An off-centre donor in a parabolic well and a perpendicular magnetic field

The confinement has ω_z = 0.1, and B = 3 lies along z. In effective atomic units and without spin, H = ½(p + A)² + 0.005(z − 2)² − 1/r, with A = (−1.5y, 1.5x, 0). Enclose E, the lowest level with L_z = m = 0, in the 3D continuum.

Bounds, including intermediate ones, are rounded outwards (lower ones down, upper ones up). Gaps and percentages come from the printed numbers.

In this sector H = H₀ − 1/r with H₀ = ½p² + 1.125ρ² + 0.005z² − 0.02z + 0.02, where ρ² = x² + y². Its transverse frequency is 1.5. Its spectrum in the sector starts at E₀ = 1.5 + 0.5·0.1 = 1.55.

Dropping the harmonic terms leaves the Coulomb level n = 1, so E ≥ −1/2. By the diamagnetic inequality, 0.285(p + A)² − 1/r ≥ −0.5/0.57. The rest of H is at least 0.677, so E ≥ −0.201. Giving 0.31p² to the attraction puts its level n = 1 at −0.5/0.62. Then H₀ − 0.31p² starts at 1.55·√0.38 ≥ 0.955. Together, E ≥ 0.148. From above, the trial function e^(−λr) with nℓ = 1s has ⟨H⟩ = 0.5λ² − λ + 0.02 + 2.255/λ², and λ = 1.8 gives E ≤ 0.536.

To prove E ≥ ε, show that H − ε has no negative eigenvalue. For a share t of the kinetic energy, write H − ε = [t(p² + λ²)/2 − 1/r] + W. The bracket is diagonal in the Sturmians, which are Coulomb functions with the common exponent λ and ⟨1/r⟩ = 1. Its entries are tλn − 1, with n = radial nodes + ℓ + 1, so only the first few are negative. If W ≥ 0, then W ≥ WP(PWP)⁻¹PW for any projector P (Aronszajn), and with P on a few Sturmians that leaves a finite matrix. For one function φ, with w = ⟨s, Wφ⟩ on each Sturmian s, the determinant changes sign, so that one negative eigenvalue is lifted, if ⟨φ, Wφ⟩ + Σw²/(tλn − 1) < 0. Sturmians left out of a table have w = 0.

Take t = 0.433, λ = 2 and ε = 0.296. Then H₀ − 0.2165p² starts at 1.55·√0.567 ≥ 1.1671. That is at least ε + tλ²/2 = 1.162, so W ≥ 0. For the single Sturmian φ with nℓ = 1s,
  Wφ = [1.134/r − 2.276 + 1.125ρ² + 0.005z² − 0.02z]φ.
The table has each operator's element between s and φ at λ = 1. By scaling, w is their sum with the weights −2.276/2 = −1.138, 1.125/2³ = 0.140625, 0.005/2³ = 0.000625 and −0.02/2² = −0.005, plus 1.134 for s = φ.
s (nℓ) | overlap | ρ² | z² | z | w | tλn − 1 | w²/(tλn − 1)
1s | 1 | 2 | 1 | 0 | 0.27788 | −0.134 | −0.57625
2s | −√2/2 | −3√2 | −3√2/2 | 0 | 0.20674 | 0.732 | 0.058390
2p | 0 | 0 | 0 | √2 | −0.0070711 | 0.732 | 6.83e-5
3s | 0 | 2√3 | √3 | 0 | 0.48822 | 1.598 | 0.14916
3p | 0 | 0 | 0 | −√2/2 | 0.0035355 | 1.598 | 7.82e-6
3d | 0 | −√6 | √6 | 0 | −0.34293 | 1.598 | 0.073593
4s | 0 | −1 | −1/2 | 0 | −0.14094 | 2.464 | 0.0080617
4d | 0 | 1 | −1 | 0 | 0.14000 | 2.464 | 0.0079545
The last column and ⟨φ, Wφ⟩ = 0.27788 add up to −0.0011 < 0. That lifts the bracket's only negative entry, so E ≥ 0.296.

Now P takes all Sturmians with n ≤ N. The upper bound is Rayleigh–Ritz's in the same shells, with its own λ, and both are checked in interval arithmetic.
N | functions | λ | t | lower | upper | gap/binding | seconds, given λ
1 | 1 | 2.1 | 0.405 | 0.301 | 0.54 | 0.20 | 0.01
2 | 3 | 2.9 | 0.244 | 0.321 | 0.441 | 0.10 | 0.01
3 | 6 | 2.3 | 0.344 | 0.344 | 0.374 | 0.025 | 0.01
5 | 15 | 2.3 | 0.34 | 0.3536 | 0.3595 | 0.0049 | 0.01
7 | 28 | 3 | 0.224 | 0.35731 | 0.35808 | 6.5e-4 | 0.02
10 | 55 | 4 | 0.135 | 0.357749 | 0.357807 | 4.9e-5 | 0.02
14 | 105 | 3 | 0.2239 | 0.35778578 | 0.35778710 | 1.1e-6 | 0.05
20 | 210 | 4 | 0.13 | 0.357786565 | 0.357786587 | 1.8e-8 | 0.07
The binding energy obeys 1.192213413 ≤ E₀ − E ≤ 1.192213435, and relative gaps use its lower end. The earlier lower bounds fall short of the best upper one by 72% (free atom), 47% (diamagnetic inequality), 18% (shared kinetic energy) and 5.2% (one-function projection). For a host like CdTe (mass 0.1, permittivity 10) the energy unit is 27.2 meV, so this level lies about 32.4 meV below E₀ at 70.5 T.

Perturbation theory from −1/2 adds 2.275 at first order, and −18.22 (ℓ = 0), −0.0009 (ℓ = 1) and −1568/375 (ℓ = 2) at second order. Its total, −20.6, is below the best lower bound by 1760% of the binding energy.

Keeping only the lowest angular momenta, at N = 10 and the same λ, with t searched afresh:
max ℓ | its weight in ψ at N = 20 (uncertified) | lower | upper
0 | 0.9672 | 0.326 | 0.422
1 | 2.0e-4 | 0.326 | 0.422
2 | 0.0305 | 0.3542 | 0.3641
3 | 3.2e-5 | 0.3542 | 0.3640
4 | 0.0018 | 0.35722 | 0.35857

The best Ritz function's moments (uncertified), with the first trial's in brackets, are ⟨1/r⟩ ≈ 1.57 (1.80), ⟨ρ²⟩ ≈ 0.497 (0.617), ⟨z²⟩ ≈ 0.505 (0.309) and ⟨z⟩ ≈ 0.0216 (0).

Varying the offset, which leaves E₀ the same:
offset | binding at least | at most
0.2 | 1.2117 | 1.2119
1.2 | 1.2048 | 1.2049
2 | 1.1922 | 1.1923
2.6 | 1.1785 | 1.1786

The sector's lowest level of H + gz is concave in g, and its slope is the mean ⟨z⟩. So the chords between lower bounds at ±g and E ≤ 0.357786587 enclose that mean.
g | lower at g | lower at −g | mean ≥ | ≤
0.006 | 0.357896796 | 0.357637296 | 0.0183 | 0.0249
0.0006 | 0.357799343 | 0.357773397 | 0.02126 | 0.02199
0.00006 | 0.357787860 | 0.357785266 | 0.02121 | 0.02202